Boundary terms in a cluster bound for the attractive Hubbard model on a chain with four-rings and four sites per cell at n = 1/2

Spin-½ electrons move on an infinite one-dimensional lattice with sites A, B, C and D in each cell. Each cell's bonds, with the far end's cell offset in brackets, are of five types:
  α: A–C
  β: B–D
  γ: C–D
  δ: A–D(1), D–A(1)
  ζ: C–C(1)
Coordination numbers are 3 for A, 1 for B, and 4 for C and D.

  H = −Σ_bonds t T_ij + Σ_sites U d_i,

with T_ij = Σ_σ (c†_iσ c_jσ + h.c.), n_i = n_i↑ + n_i↓ and d_i = n_i↑ n_i↓. Here t = 1 and U = −4. There are n = 1/2 electrons per site, or 2 per cell, and e is the ground-state energy per site.

Take the cluster A0 B0 C0 D0 A1 C1, with sites numbered 1 to 6 in that order. Sites are named by position, so B1 is site B of cell 1. Which equalities between the means of equivalent operators raise its lower bound on e most, starting from equal weights?

Bounds are rounded outwards (lower ones down, upper ones up). Gaps and percentages come from the printed numbers.

Averaging a ground state over the lattice's symmetries keeps its energy and gives equivalent terms equal means. So if a cluster operator h has the same total coefficient, for each type of term, as one cell of H − μ Σ n_i, then 4e − 2μ = ⟨h⟩, which is at least the lowest level λ of h over all sectors of particle number and Sᶻ. Each bound has its own best μ, and a cluster's means refer to a mixture of the lowest states of h with the right density. The cluster has the bonds α 13 56, β 24, γ 34, δ 45, ζ 36. Equal weights give
  h = −0.5(T_13 + T_56) − (T_24 + T_34 + T_36) − 2 T_45 − 2(d_1 + d_3 + d_5 + d_6) − 4(d_2 + d_4) − μ[0.5(n_1 + n_3 + n_5 + n_6) + (n_2 + n_4)],
and e ≥ −2.0059 at μ ≈ −2.92. The largest sector has 400 states. Some of the means that should agree are (uncertified)
  d_1 0.014, d_5 0.328;
  d_3 0.260, d_6 0.139;
  T_13 0.397, T_56 0.185;
  n_1 0.072, n_5 0.992;
  n_3 0.756, n_6 0.456.

Upper bounds come from trial states. Uncorrelated sites, filled at random so as to minimize just the on-site terms, have energy −1. A BCS state (on-site pair amplitudes up to 0.33) gives e ≤ −1.5257. Matrix-product states of bond dimension 16, 40 and 100 give e ≤ −1.5457, −1.5737 and −1.5802. A gap is the distance from a lower bound to −1.5802, relative to the energy −1 + 1.5802 = 0.5802 gained over the uncorrelated sites.

If operators F and G are equivalent in the lattice, a multiple of F − G may be added to h, and the best one forces ⟨F⟩ = ⟨G⟩. We write P_ij = c†_i↑ c†_i↓ c_j↓ c_j↑ + h.c., X_ij = Σ_σ (c†_iσ c_jσ + h.c.) n_i,−σ, Y_ij = Σ_σ (c†_iσ c_jσ + h.c.)(n_i,−σ − n_j,−σ)² and R_kij = c†_k↑ c†_k↓ (c_i↓ c_j↑ + c_j↓ c_i↑) + h.c. For the five types of operator whose means disagree most, among simple ones on up to three orbitals, imposing just the most violated relation gives
  n_5 T_36 − n_1 T_36, with mean 1.016: e ≥ −1.9658;
  n_5 − n_1, with mean 0.920: e ≥ −1.9496;
  n_3 n_5 − n_1 n_6, with mean 0.768: e ≥ −1.9755;
  n_5 n_6 − n_1 n_3, with mean 0.419: e ≥ −1.9868;
  n_5 T_13 − n_1 T_56, with mean 0.402: e ≥ −1.9897.
Each step below makes such trials and keeps the best, reoptimizing all coefficients. An arrow is a translation, and ~ another symmetry.
step | F | G | their sites | ⟨F⟩, ⟨G⟩ before | both after | lower bound | its rise as a share of the starting gap
1 | n_5 | n_1 | A1 → A0 | 0.992, 0.072 | 0.716 | −1.9496 | 13%
2 | T_35 | T_16 | C0 A1 ~ A0 C1 | 0.629, 0.301 | 0.529 | −1.9398 | 2.3%
3 | Y_13 | Y_56 | A0 C0 → A1 C1 | 0.602, 0.229 | 0.352 | −1.9256 | 3.3%
4 | d_1 | d_5 | A0 → A1 | 0.319, 0.198 | 0.198 | −1.8801 | 11%
5 | T_13 | T_56 | A0 C0 → A1 C1 | 0.613, 0.513 | 0.548 | −1.8771 | 0.7%
6 | X_61 | X_35 | C1 A0 ~ C0 A1 | 0.173, 0.107 | 0.122 | −1.8727 | 1.0%
7 | X_16 | X_53 | A0 C1 ~ A1 C0 | 0.237, 0.188 | 0.197 | −1.8716 | 0.3%
8 | R_136 | R_536 | A0 C0 C1 ~ A1 C0 C1 | 0.205, 0.166 | 0.177 | −1.8711 | 0.1%
9 | R_316 | R_635 | C0 A0 C1 ~ C1 C0 A1 | 0.138, 0.103 | 0.117 | −1.8705 | 0.1%
10 | n_3 n_5 | n_1 n_6 | C0 A1 ~ A0 C1 | 0.191, 0.166 | 0.176 | −1.8703 | 0.05%
11 | X_51 | X_15 | A1 A0 ~ A0 A1 | −0.080, −0.103 | −0.086 | −1.8700 | 0.1%
12 | R_513 | R_156 | A1 A0 C0 ~ A0 A1 C1 | −0.044, −0.063 | −0.054 | −1.8699 | 0.02%
13 | P_16 | P_35 | A0 C1 ~ C0 A1 | 0.158, 0.147 | 0.148 | −1.8698 | 0.02%

At step 4 the largest mismatch, 0.181 between R_516 and R_135, would have gained 0.0068, against 0.0455 for the one kept. Steps 2, 3, 6, 7, 8, 9, 10, 11, 12 and 13 bring in operators that h did not contain. Rounded to three decimals, the final certificate, at μ = −2.669, adds to h
  1.103(n_5 − n_1) + 0.406(T_35 − T_16) − 0.004(Y_13 − Y_56) + 1.659(d_1 − d_5) + 0.367(T_13 − T_56) + 0.35(X_61 − X_35) + 0.192(X_16 − X_53) + 0.071(R_136 − R_536) + 0.12(R_316 − R_635) + 0.077(n_3 n_5 − n_1 n_6) + 0.114(X_51 − X_15) + 0.055(R_513 − R_156) + 0.046(P_16 − P_35).
With 0, 1, 2, … electrons the lowest levels are about 0.00, −0.49, −2.141, −2.141, −2.142, −1.94, −2.142, −1.17, −0.91, 0.29, 0.59, 3.76, 5.35. The proved minimum gives e ≥ [−2.1416 − 2.669 × 2]/4 = −1.8699. A separate certificate, not shown, has less rounded coefficients, and its own minimum over all particle numbers gives −1.8698.

Optimizing the weights of H's terms imposes 5 relations and gives −1.8771. Whole families, with S_i the spin at i and S_ij = ½ c†_i σ c_j + h.c. (σ being the Pauli matrices), add to that:
family | more relations | lower bound | share of that gap closed
+ R_kij | 6 | −1.8706 | 2.2%
+ X_ij | 6 | −1.8719 | 1.8%
+ S_k·S_ij | 6 | −1.8748 | 0.8%
+ Y_ij | 2 | −1.8753 | 0.6%
+ n_i d_j | 6 | −1.8755 | 0.5%
+ n_k T_ij | 6 | −1.8758 | 0.4%
+ d_k T_ij | 6 | −1.8759 | 0.4%
+ P_ij | 2 | −1.8760 | 0.4%
+ d_i d_j | 2 | −1.8761 | 0.3%
+ n_k S_i·S_j | 6 | −1.8763 | 0.3%
+ d_k S_i·S_j | 6 | −1.8764 | 0.2%
+ S_i·S_j | 2 | −1.8767 | 0.1%
+ n_k n_i n_j | 2 | −1.8769 | 0.1%
+ the families on up to two orbitals together | 23 | −1.8698 | 2.5%
+ the families on up to three orbitals together | 61 | −1.8694 | 2.6%
The first eight families' largest mismatches at the optimized weights are R_316 0.180 against R_635 0.087; X_61 0.176 against X_35 0.115; S_3·S_56 −0.061 against S_6·S_13 −0.080; Y_16 0.384 against Y_35 0.293; n_5 d_3 0.049 against n_1 d_6 0.026; n_6 T_15 −0.143 against n_3 T_15 −0.187; d_6 T_35 0.013 against d_3 T_16 −0.004; P_16 0.195 against P_35 0.148.
The families n_i n_j and T_ij, with three relations in all, gain next to nothing alone and have no row. The last row took 1 s from a warm start, and the 13 chosen relations reach 99.7% of its gain over their starting point.

The gap 0.2892 of the best bound splits among the terms of H by the difference of their uncertified means:
term | coefficient per site | mean in the bound | in the best trial state | part of the gap
d_i on A | −1 | 0.203 | 0.078 | 0.125
d_i on B | −1 | 0.007 | 0.029 | −0.022
d_i on C | −1 | 0.081 | 0.121 | −0.040
d_i on D | −1 | 0.282 | 0.391 | −0.109
T_ij on α bonds | −0.25 | 0.559 | 0.410 | 0.037
T_ij on β bonds | −0.25 | 0.421 | 0.661 | −0.060
T_ij on γ bonds | −0.25 | 0.664 | 0.922 | −0.065
T_ij on δ bonds | −0.5 | 1.418 | 0.706 | 0.356
T_ij on ζ bonds | −0.25 | 0.707 | 0.439 | 0.067

Result: −1.8694 ≤ e ≤ −1.5802, a gap of 50%. The lower bound comes from adding the families on up to three orbitals together, by a separate certificate that is not shown. The best mean-field energy found, −1.5257, is too high by 0.0545 to 0.3437.